Ground state of 5 particles with the Riesz repulsion 1/r² on an open cylinder

5 identical classical particles lie on the cylinder ρ = 1, 0 ≤ z ≤ 4 (ρ is the distance from the z axis). Each of the 10 pairs adds v = 1/r², with r the straight-line distance. Enclose the lowest energy E₀ over all configurations.

Bounds, including the cost of any other n, are rounded outwards (lower ones down, upper ones up) after allowing for numerical error, which can move even a round value. Gaps come from the printed bounds.

The tangent in r² at r = 3.54 gives v ≥ 0.15959 − 0.0063678r² (rounded outwards). All points lie in a ball of squared radius 5, so Σ_pairs r² ≤ 125, and E₀ ≥ 0.799. A regular 5-gon at ρ = 1 has the distances 1.176, 1.902. Unrounded, they give v = 0.724, 0.276, so E₀ ≤ 5.01.

The best of 600 numerical descents (point group C2v), with its particles grouped by place on the meridian, and with distances and energies from the unrounded positions:
particles | ρ | z | azimuths φ (°) | nearest r | Σv within
2 | 1 | 0 | 0 201 | 1.968 | 0.258248
1 | 1 | 2 | 100 | 2.521 | 0
2 | 1 | 4 | 0 201 | 1.968 | 0.258248
Pairs between rows add 0.314593 (1 with 2), 0.225643 (1 with 3), 0.314593 (2 with 3). The total, verified and rounded up, gives E₀ ≤ 1.371325.

Let K(x, x′) = Σ_m K_m(s, s′) cos m(φ − φ′), s being the place on the meridian. If each K_m is a positive semidefinite form in a few functions of s, then Σ_ij K, with i = j included, is a sum of squares. Subtracting it and sharing the one-body terms among the pairs gives E₀ ≥ 10 min [v − 2K(x, x′) + W(x) + W(x′)] with W = −K(x, x)/4. With functions adapted to the trial configuration above, a semidefinite program picks K at sampled positions, and the minimum is then bounded rigorously on small cells that cover all positions. Its dual, the relaxed optimum, is a pair distribution that no configuration need have. The table gives its (uncertified) particle count and mean z in zones cut midway between the rows above. Gaps are relative to 5a|v′(a)| = 2.58, with a = 1.97 the median nearest distance.
functions for m = 0, 1, … | relaxed optimum | lower bound | gap | seconds
3 1 | 2 at ≈0, 1 at 1.99, 2 at 4 | 1.243 | 5.0% | 6.7
4 2 | 2 at ≈0, 1 at 2, 2 at 4 | 1.3449 | 1.0% | 7.1
5 4 2 | 2 at ≈0, 1 at 2, 2 at 4 | 1.370355 | 0.038% | 7.4
7 5 5 3 | 2 at ≈0, 1 at 2, 2 at 4 | 1.371261 | 0.0025% | 7.8

Most of the best kernel's gap of 6.4×10⁻⁵ is lost in passing from sampled positions to whole cells.

The number n of particles with 1 < z < 3 is 1 in the trial and 1 in the best kernel's relaxed optimum. Once n is fixed, pairs with two, one or no particles there can have separate minima. For n = 1 a new kernel gives 4 × 0.143078759 + 6 × 0.133164008 ≥ 1.371299. One more kernel is made for n = 0 and one for n = 2 to 5 together (22 s in all), and each n takes the best bound from any kernel, the earlier ones included:
n | E, at least
0 | 1.435182
1 | 1.371299
2 | 1.454956
3 | 1.552067
4 to 5 | 1.615928
Every ground state thus has n = 1, and any other n costs at least 0.063 more. In all, 1.371299 ≤ E₀ ≤ 1.371325, a gap of 0.0010% against the tangent's 22%.